NO¹⁴⁺ at a bond length of 0.8: bounding the mean distance from the nucleus of charge 7 from both sides by a moment bootstrap

An electron moves around two fixed nuclei on the z axis: A, of charge 8, at z = −0.4, and B, of charge 7, at z = 0.4. Its distances are a from A and b from B. E is the ground-state energy. In atomic units, without the constant Coulomb energy between A and B,
  H = −∇²/2 + V, with V = −8/a − 7/b.
Take it as known from a trial state that E ≤ −40.8535. The trial state's other means are not bounds, however. The task is to bound the mean distance from the nucleus of charge 7 in the exact state, without a basis set.

The configurations are |a − b| ≤ 0.8 ≤ a + b. Let c = (a² + b² − 0.64)/(2ab), the cosine of the angle between the directions to A and B. The lowest state is unique and has no nodes, so it is a function of a and b. With Δ = ∇²,
  |∇a|² = 1, |∇b|² = 1, ∇a·∇b = c, Δa = 2/a, Δb = 2/b.
The quantity to bound is the mean of O = b. In the trial state, which comes from a large variational calculation, this mean is about 0.802 (computed).

Let ψ be the lowest state, ⟨X⟩ the mean of X with weight |ψ|², and g = ∇ ln ψ. For any function f, ⟨f(H − E)⟩ = 0, which after integrating by parts reads
  ⟨f|g|²/2 + f(V − E) − Δf/4⟩ = 0.
For any vector field Y, integrating by parts gives
  ⟨Y·g + div Y/2⟩ = 0,
where div(h∇v) = ∇h·∇v + hΔv. Here Y and ∇f must stay bounded near the charges, have no jumps, and grow at most like a power, so that no boundary term is left. The bootstrap keeps a few of these identities, forgets that they come from a wave function, and allows any probability distribution of the configuration and of g that satisfies them. The bound is the most extreme mean of any allowed distribution. An identity that this distribution already satisfies can't improve it alone. One that it violates may not either, if other distributions tie with it. To prove a bound, add the identities with multipliers, so that f and Y become sums. Completing the square in g gives
  ⟨f(V − E) − Δf/4 + div Y/2 − |Y|²/(2f)⟩ ≤ 0, provided that f ≥ 0.
As f ≥ 0, this stays true with E raised to −40.8535. Call the function in these brackets U. Then if O + U ≥ C everywhere, ⟨O⟩ ≥ C, and if O − U ≤ C everywhere, ⟨O⟩ ≤ C. “Proved” means that this was verified rigorously for all configurations by Bernstein subdivision. Proved bounds are rounded outwards. Limits are for ε → 0⁺, and a vanishing probability can still add to a mean that is large there. The distributions are rounded, so they meet even the kept identities only to within about 3% of their terms.

Each round scans a list of 26 simple identities for single additions, taking each f with its matching Y. It also looks for groups, by adding all the identities up to some degree and, if they gain, dropping the least useful in turn. It sets aside additions that gain too little, are numerically doubtful, or would bring more than 6 new identities or 14 in all. Of the rest it keeps the one with the largest estimate of ln(old gap/new gap)/(n + 1), even if another has a better bound. Here n is the number of identities added, and the gap is to the trial state's mean of O. Any other additions shown are picked afterwards, and only if their bounds are worse and don't nearly tie. The tests on the distributions also come afterwards, and play no part in the choice.

First the lower bound. Start with (1), (2) and (3):
  (1) f = 1: ⟨|g|²⟩/2 − 8⟨1/a⟩ − 7⟨1/b⟩ − E = 0.
  (2) Y = ∇a: ⟨∇a·g⟩ + ⟨1/a⟩ = 0.
  (3) Y = ∇b: ⟨∇b·g⟩ + ⟨1/b⟩ = 0.
With f = 0.0001 and Y = 0.0008∇a + 0.002∇b, ⟨O⟩ ≥ 0.03 is proved.

Round 1. Some of the candidate identities:
  (4) f = b: ⟨b|g|²⟩/2 − ⟨1/b⟩/2 − 7 − 8⟨b/a⟩ − E⟨b⟩ = 0.
  (5) Y = b∇a: ⟨b∇a·g⟩ + ⟨b/a⟩ + ⟨c⟩/2 = 0.
  (6) Y = b∇b: ⟨b∇b·g⟩ + 3/2 = 0.
  (7) f = a³: ⟨a³|g|²⟩/2 − 3⟨a⟩ − 7⟨a³/b⟩ − 8⟨a²⟩ − E⟨a³⟩ = 0.
  (8) Y = a³∇a: ⟨a³∇a·g⟩ + 5⟨a²⟩/2 = 0.
  (9) Y = a³∇b: ⟨a³∇b·g⟩ + ⟨a³/b⟩ + 3⟨a²c⟩/2 = 0.
  (10) f = a: ⟨a|g|²⟩/2 − ⟨1/a⟩/2 − 8 − 7⟨a/b⟩ − E⟨a⟩ = 0.
  (11) Y = a∇a: ⟨a∇a·g⟩ + 3/2 = 0.
  (12) Y = a∇b: ⟨a∇b·g⟩ + ⟨a/b⟩ + ⟨c⟩/2 = 0.
Adding identities to those kept so far would give (computed):
  (4), (5) and (6): ⟨O⟩ ≥ 0.16
  (7), (8) and (9): ⟨O⟩ ≥ 0.63
  (10), (11) and (12): ⟨O⟩ ≥ 0.44
Keep (7), (8) and (9). Leaving one of them out would give, for example (computed):
  (7) and (8) alone: ⟨O⟩ ≥ 0.11
  (7) and (9) alone: ⟨O⟩ ≥ 0.56
With f = 0.0223 + 0.2921a³ and Y = (0.19 + 0.34a³)∇a + (0.03 + 2.3a³)∇b, ⟨O⟩ ≥ 0.627 is proved.
The allowed distribution with the smallest ⟨O⟩ is about this one (computed), which no wave function has:
  probability 0.43 at a = 0.26, b = 0.59 (on the side of A), with g = −7.14∇a − 2.57∇b
  probability 0.4 at a = 0.114, b = 0.914 (on the axis, on the side of A), with g = −8.38∇a − 1.5∇b
  probability 0.17 at a = 0.71, b = 0.09 (between A and B, on the side of B), with g = −2.46∇a − 6.73∇b
  probability 0.44ε at a = 0.8 + ε, b = ε (at B), with g = −2.12∇a − 7.03∇b
  probability 0.058ε³ at a = 1/ε, b = 1/ε + 0.8 (far away, on the axis, on the side of A), with g = −1.2∇a − 7.87∇b

Round 2. Some of the candidate identities, tested on this distribution with E = −40.8535:
  (12) as above.
    Here the left side is −0.67 + 1.93 − 0.04 ≈ 1.22.
  (11) as above.
    Here the left side is −0.52 + 1.50 ≈ 0.98.
Adding identities to those kept so far would give (computed):
  (12): ⟨O⟩ ≥ 0.704
  (11): ⟨O⟩ ≥ 0.671
Keep (12). With f = 0.0362 + 0.244a³ and Y = (0.29 + 0.2a³)∇a + (0.02 + 0.12a + 2a³)∇b, ⟨O⟩ ≥ 0.699 is proved.

Round 3. Some of the candidate identities:
  (13) Y = ab∇b: ⟨ab∇b·g⟩ + 3⟨a⟩/2 + ⟨bc⟩/2 = 0.
  (14) Y = a²∇b: ⟨a²∇b·g⟩ + ⟨a²/b⟩ + ⟨ac⟩ = 0.
  (15) f = b²: ⟨b²|g|²⟩/2 − 3/2 − 8⟨b²/a⟩ − 7⟨b⟩ − E⟨b²⟩ = 0.
  (16) Y = b²∇a: ⟨b²∇a·g⟩ + ⟨b²/a⟩ + ⟨bc⟩ = 0.
  (17) Y = b²∇b: ⟨b²∇b·g⟩ + 2⟨b⟩ = 0.
  (18) f = a²: ⟨a²|g|²⟩/2 − 3/2 − 7⟨a²/b⟩ − 8⟨a⟩ − E⟨a²⟩ = 0.
Adding identities to those kept so far would give (computed):
  (11): ⟨O⟩ ≥ 0.708
  (15), (16) and (17): ⟨O⟩ ≥ 0.718
  (4), (11), (13), (14) and (18): ⟨O⟩ ≥ 0.752
Keep (4), (11), (13), (14) and (18). Leaving one of them out would give, for example (computed):
  (4), (11), (13) and (14) alone: ⟨O⟩ ≥ 0.719
  (4), (11), (13) and (18) alone: ⟨O⟩ ≥ 0.737
With f = 0.08234 − 0.0328b − 0.2a² + 0.4343a³ and Y = (0.457 − 0.4a + 0.58a³)∇a + (0.0265 + 0.33a − 0.8a² − 0.34ab + 2.84a³)∇b, ⟨O⟩ ≥ 0.75 is proved.
One more round was tried, but did not end in a better proved bound.

Now the upper bound. Start with (1), (2) and (3).
No bound is found with these alone, so the search first adds (15), (16) and (17).
With f = 0.00124 + 0.0537b² and Y = (0.036 + 0.39b²)∇a + (0.009 + 0.033b²)∇b, ⟨O⟩ ≤ 0.8206 is proved.
The allowed distribution with the largest ⟨O⟩ is about this one (computed), which no wave function has:
  probability 0.561 at a = 0.164, b = 0.84 (on the side of A), with g = −7.95∇a − 0.83∇b
  probability 0.26 at a = 0.0715, b = 0.7285 (between A and B, on the side of A), with g = −8.17∇a − 0.89∇b
  probability 0.17 at a = 0.14, b = 0.94 (on the axis, on the side of A), with g = −7.82∇a − 0.78∇b
  probability 0.009 at a = 0.823, b = 0.023 (on the axis, on the side of B), with g = −28.5∇a − 7.1∇b
  probability 0.21ε at a = 0.8 + ε, b = ε (at B), with g = −29∇a − 7.3∇b

Round 1. Some of the candidate identities, tested on this distribution with E = −40.8535:
  (4) as above.
    Here the left side is 27.2 − 0.9 − 7.0 − 53.3 + 33.5 ≈ −0.5.
  (5) as above.
    Here the left side is −6.64 + 6.66 + 0.05 ≈ 0.07.
  (6) as above.
    Here the left side is −1.65 + 1.50 ≈ −0.15.
  (11) as above.
    Here the left side is −1.36 + 1.50 ≈ 0.14.
  (12) as above.
    Here the left side is −0.655 + 0.650 + 0.054 ≈ 0.049.
Adding identities to those kept so far would give (computed):
  (4), (5) and (6): ⟨O⟩ ≤ 0.8108
  (11): no gain (meaning under about 1% of what is left to gain)
  (12): no gain
Keep (4), (5) and (6). Leaving one of them out would give, for example (computed):
  (4) and (5) alone: ⟨O⟩ ≤ 0.8152
  (4) and (6) alone: ⟨O⟩ ≤ 0.8179
With f = 0.00093 + 0.09b + 0.0008b² and Y = (−0.0008 + 0.76b − 0.03b²)∇a + (0.06404 − 0.05b + 0.028b²)∇b, ⟨O⟩ ≤ 0.8112 is proved.
The allowed distribution with the largest ⟨O⟩ is about this one (computed), which no wave function has:
  probability 0.673 at a = 0.114, b = 0.754 (on the side of A), with g = −8.02∇a − 0.61∇b
  probability 0.32 at a = 0.15, b = 0.95 (on the axis, on the side of A), with g = −7.96∇a − 0.48∇b
  probability 0.007 at a = 0.85, b = 0.05 (on the axis, on the side of B), with g = −6.83∇a − 11.3∇b

Round 2. Some of the candidate identities, tested on this distribution with E = −40.8535:
  (19) f = b³: ⟨b³|g|²⟩/2 − 3⟨b⟩ − 8⟨b³/a⟩ − 7⟨b²⟩ − E⟨b³⟩ = 0.
    Here the left side is 18.6 − 2.4 − 34.9 − 4.7 + 23.0 ≈ −0.4.
  (20) Y = b³∇a: ⟨b³∇a·g⟩ + ⟨b³/a⟩ + 3⟨b²c⟩/2 = 0.
    Here the left side is −4.57 + 4.36 + 0.24 ≈ 0.03.
  (21) Y = b³∇b: ⟨b³∇b·g⟩ + 5⟨b²⟩/2 = 0.
    Here the left side is −1.70 + 1.68 ≈ −0.02.
  (22) Y = a²∇a: ⟨a²∇a·g⟩ + 2⟨a⟩ = 0.
    Here the left side is −0.221 + 0.261 ≈ 0.040.
  (12) as above.
    Here the left side is −0.350 + 0.271 + 0.049 ≈ −0.030.
  (14) as above.
    Here the left side is −0.134 + 0.120 + 0.028 ≈ 0.014.
Adding identities to those kept so far would give (computed):
  (19), (20) and (21): ⟨O⟩ ≤ 0.8080
  (22): no gain
  (12): no gain
  (14): no gain
Keep (19), (20) and (21). Leaving one of them out would give, for example (computed):
  (19) and (21) alone: ⟨O⟩ ≤ 0.8104
  (19) and (20) alone: ⟨O⟩ ≤ 0.8102
With f = 0.00156 + 0.094b − 0.0126b² + 0.0015b³ and Y = (−0.0095 + 0.87b − 0.26b² + 0.07b³)∇a + (0.0802 − 0.14b + 0.15b² − 0.06b³)∇b, ⟨O⟩ ≤ 0.8082 is proved.
One more round was tried, but did not end in a better proved bound.

Together, 0.75 ≤ ⟨O⟩ ≤ 0.8082.